Ground state of 6 logarithmic charges on the half-line x > −2 beside 2 fixed charges

6 classical unit charges move on the half-line x > −2, with the pair energy −ln|x − x′|. Each also has the energy U(x) = x − (3/2) ln|x + 2| − 2 ln|x|, from a uniform field, a charge 3/2 fixed at −2 and a charge 2 fixed at 0. Find the lowest energy E₀, and how many charges lie on each side of 0.

Bounds, including the cost of any other n, are rounded outwards (lower ones down, upper ones up). Gaps come from the printed bounds.

With the order fixed, and the number n of charges left of 0, every term is convex, so the energy lies above its tangent plane and a stationary point is that sector's minimum. Following Stieltjes, let y = Π(x − x_i). The force on x_i from the other mobile charges is y″/(2y′), and must equal U′ = 1 − (3/2)/(x + 2) − 2/x. So (x² + 2x)y″ + (−2x² + 3x + 8)y′ vanishes at all 6 zeros of y, and is a multiple of y. The leading power fixes the factor as −12x + λ, with λ still free.

Moving −12xy to the left leaves a tridiagonal eigenvalue problem for λ:
1 ↦ 12x
x ↦ 10x² + 3x + 8
x² ↦ 8x³ + 8x² + 20x
x³ ↦ 6x⁴ + 15x³ + 36x²
x⁴ ↦ 4x⁵ + 24x⁴ + 56x³
x⁵ ↦ 2x⁶ + 35x⁵ + 80x⁴
x⁶ ↦ 48x⁶ + 108x⁵
The leading minors of λ minus this matrix, by the three-term recursion, are
λ
λ² − 3λ − 96
λ³ − 11λ² − 272λ + 768
λ⁴ − 26λ³ − 395λ² + 5712λ + 16128
λ⁵ − 50λ⁴ − 107λ³ + 18888λ² − 29568λ − 645120
λ⁶ − 85λ⁵ + 1323λ⁴ + 30953λ³ − 564248λ² − 1438080λ + 17418240
λ⁷ − 133λ⁶ + 5187λ⁵ − 21751λ⁴ − 2026880λ³ + 21566016λ² + 92832768λ − 696729600

The last has 7 real roots. Each gives a y with a different n, as isolating its zeros in interval arithmetic shows, so every sector is covered. Σx and E use the unrounded zeros.
λ | Σx | zeros | n | E, at least
−17.639 | 32.819 | 0.93, 2.094, 3.65, 5.68, 8.352, 12.114 | 0 | −22.2173
−6.338 | 27.169 | −1.531, 1.433, 3.007, 5.046, 7.724, 11.491 | 1 | −25.9231
4.667 | 21.667 | −1.674, −1.115, 2.239, 4.339, 7.046, 10.83 | 2 | −26.417484
16.382 | 15.809 | −1.75, −1.34, −0.779, 3.41, 6.218, 10.05 | 3 | −23.8699
29.601 | 9.2 | −1.802, −1.479, −1.045, −0.549, 5.047, 9.028 | 4 | −18.1218
44.66 | 1.67 | −1.839, −1.578, −1.225, −0.815, −0.401, 7.527 | 5 | −8.8388
61.667 | −6.834 | −1.867, −1.651, −1.357, −1.01, −0.644, −0.304 | 6 | 4.4334
Each sector attains its E, so −26.417484 ≤ E₀ ≤ −26.417483, with n = 2. Any other n costs at least 0.49 more. For n = 2, y ≈ x⁶ − 21.67x⁵ + 137.3x⁴ − 153.5x³ − 762.8x² + 807.0x + 1383.

Cluster bounds, for comparison. Averaging over all subsets of m charges, E is 30/(m(m − 1)) times the mean energy of a subset in the weaker field tU, with t = (m − 1)/5. The same equation gives a subset's minimum. The last column is the gap per pair, relative to the unit coupling.
m | t | best positions | minimum | factor | lower bound | gap
2 | 1/5 | −1.485, 7.337 | −2.43331 | 15 | −36.500 | 67%
3 | 2/5 | −1.513, 3.272, 9.25 | −6.40335 | 5 | −32.017 | 37%
4 | 3/5 | −1.523, 2.18, 5.377, 10.307 | −11.69615 | 5/2 | −29.241 | 19%
5 | 4/5 | −1.528, 1.699, 3.825, 6.748, 10.997 | −18.21768 | 3/2 | −27.327 | 6.1%